Seven quantum particles joined as a network of 12 bonds: bounds from springs

Seven distinguishable particles of mass 1, except that number 7 has mass 4, move in the three-dimensional continuum at zero total momentum. They are bonded along 14, 17, 25, 26, 27, 35, 36, 37, 45, 46, 57, 67, and H = Σpᵢ²/2mᵢ + Σ_bonds v(r), with ħ = 1. Bound the ground-state energy E for v = −1/r and v = r^(3/2).

Bounds are rounded outwards (lower ones down, upper ones up), and the constants in their formulas in the safe direction. Percentages come from the printed numbers.

If the kinetic energy is at least Σap², with each p conjugate to its bond, then E is at least the sum of the lowest levels e(a) of ap² + v. The naive split divides each particle's 1/2m equally among its bonds. Any springs kr²/2 on the bonds give a split that wastes nothing: if their ground state has ⟨r²⟩ = (3/2)D on a bond, then a = kD²/2 and p = Σₗ⟨rₗ·r⟩pₗ/⟨r²⟩ (optimized Hall–Post). In the tables D, a and e are rounded down in turn, and sums count each bond of a row. For k = 1 the normal modes' z = ω² solve (z − 2)(z − 3)(z − 4)(4z³ − 45z² + 149z − 140) = 0, and are 1.61, 2, 3, 3.59, 4, 6.05, so Σω = ΣD ≈ 10.77.
bonds | naive a | D | a
14 | 1/4 + 1/6 = 5/12 | 1.116579 | 0.623374
17 | 1/4 + 1/40 = 11/40 | 0.883142 | 0.389969
25, 26, 35, 36 | 1/6 + 1/8 = 7/24 | 0.976093 | 0.476378
27, 37 | 1/6 + 1/40 = 23/120 | 0.743629 | 0.276492
45, 46 | 1/6 + 1/8 = 7/24 | 1.005623 | 0.505638
57, 67 | 1/8 + 1/40 = 3/20 | 0.683657 | 0.233693

For v = −1/r, scaling gives e(a) = −0.25/a. The best springs obey k ∝ 1/D^(3/2), solved by iteration (0.06 s) and rounded.
bond | naive e | e at k = 1 | tuned k | D | a | e
14 | −0.6000 | −0.4011 | 0.27 | 1.9415 | 0.5088 | −0.4914
17 | −0.9091 | −0.6411 | 0.44 | 1.3890 | 0.4244 | −0.5891
25 (×4) | −0.8572 | −0.5248 | 0.52 | 1.2487 | 0.4054 | −0.6167
27 (×2) | −1.3044 | −0.9042 | 0.89 | 0.8710 | 0.3375 | −0.7408
45 (×2) | −0.8572 | −0.4945 | 0.37 | 1.5557 | 0.4477 | −0.5585
57 (×2) | −1.6667 | −1.0698 | 1 | 0.8054 | 0.3243 | −0.7709
Summing over bonds gives E ≥ −12.5945 (naive), −8.0784 (k = 1) and −7.6877 (tuned k). Parabolas α + 0.32 kr²/2 that touch v lie above it, so envelope theory gives Σα + (3/2)Σω ≤ −10.2425 + 12.0682 × √0.32, and E ≤ −3.4156. A Gaussian with variances sD has ⟨H⟩ ≤ 3.0171/s − 8.8729/√s, so E ≤ −6.5235 at s = 0.462. Write it as exp(−ρ²/4s). Any function of this hyperradius ρ sees at most −0.67047∇² − 36.050/ρ in 18 dimensions, the operator that reproduces those terms, so E ≤ −6.7070.
Thus −7.6877 ≤ E ≤ −6.7070. Relative to the best upper bound, the three splits fall short by 88%, 20% and 15%, and the envelope misses by 49%. Tuning the springs closes 28% of the gap left at k = 1.

For v = r^(3/2), scaling gives e(a) ≥ 2.70809 a^(3/7). The best springs obey k ∝ 1/D^(1/4), solved by iteration (0.06 s) and rounded.
bond | naive e | e at k = 1 | tuned k | D | a | e
14 | 1.860 | 2.21155 | 0.88 | 1.179793 | 0.612441 | 2.19485
17 | 1.557 | 1.80879 | 0.93 | 0.920997 | 0.394429 | 1.81763
25 (×4) | 1.597 | 1.97079 | 0.91 | 1.012864 | 0.466781 | 1.95368
27 (×2) | 1.334 | 1.56093 | 0.98 | 0.761832 | 0.284390 | 1.57988
45 (×2) | 1.597 | 2.02179 | 0.9 | 1.054645 | 0.500524 | 2.01300
57 (×2) | 1.201 | 1.45238 | 1 | 0.699723 | 0.244806 | 1.48159
Summing over bonds gives E ≥ 18.069 (naive), 21.97370 (k = 1) and 21.97614 (tuned k). Parabolas α + 1.57 kr²/2 that touch v lie above it, so envelope theory gives Σα + (3/2)Σω ≤ 3.246 + 15.559 × √1.57, and E ≤ 22.742. A Gaussian with variances sD has ⟨H⟩ ≤ 3.88972/s + 24.4104 s^(3/4), so E ≤ 21.995 at s = 0.413. Functions of its hyperradius see at most −0.864383∇² + 2.82229 ρ^(3/2) in 18 dimensions, so E ≤ 21.991.
Thus 21.97614 ≤ E ≤ 21.991. Relative to the best upper bound, the three splits fall short by 18%, 0.079% and 0.068%, and the envelope misses by 3.4%. Tuning the springs closes 14% of the gap left at k = 1.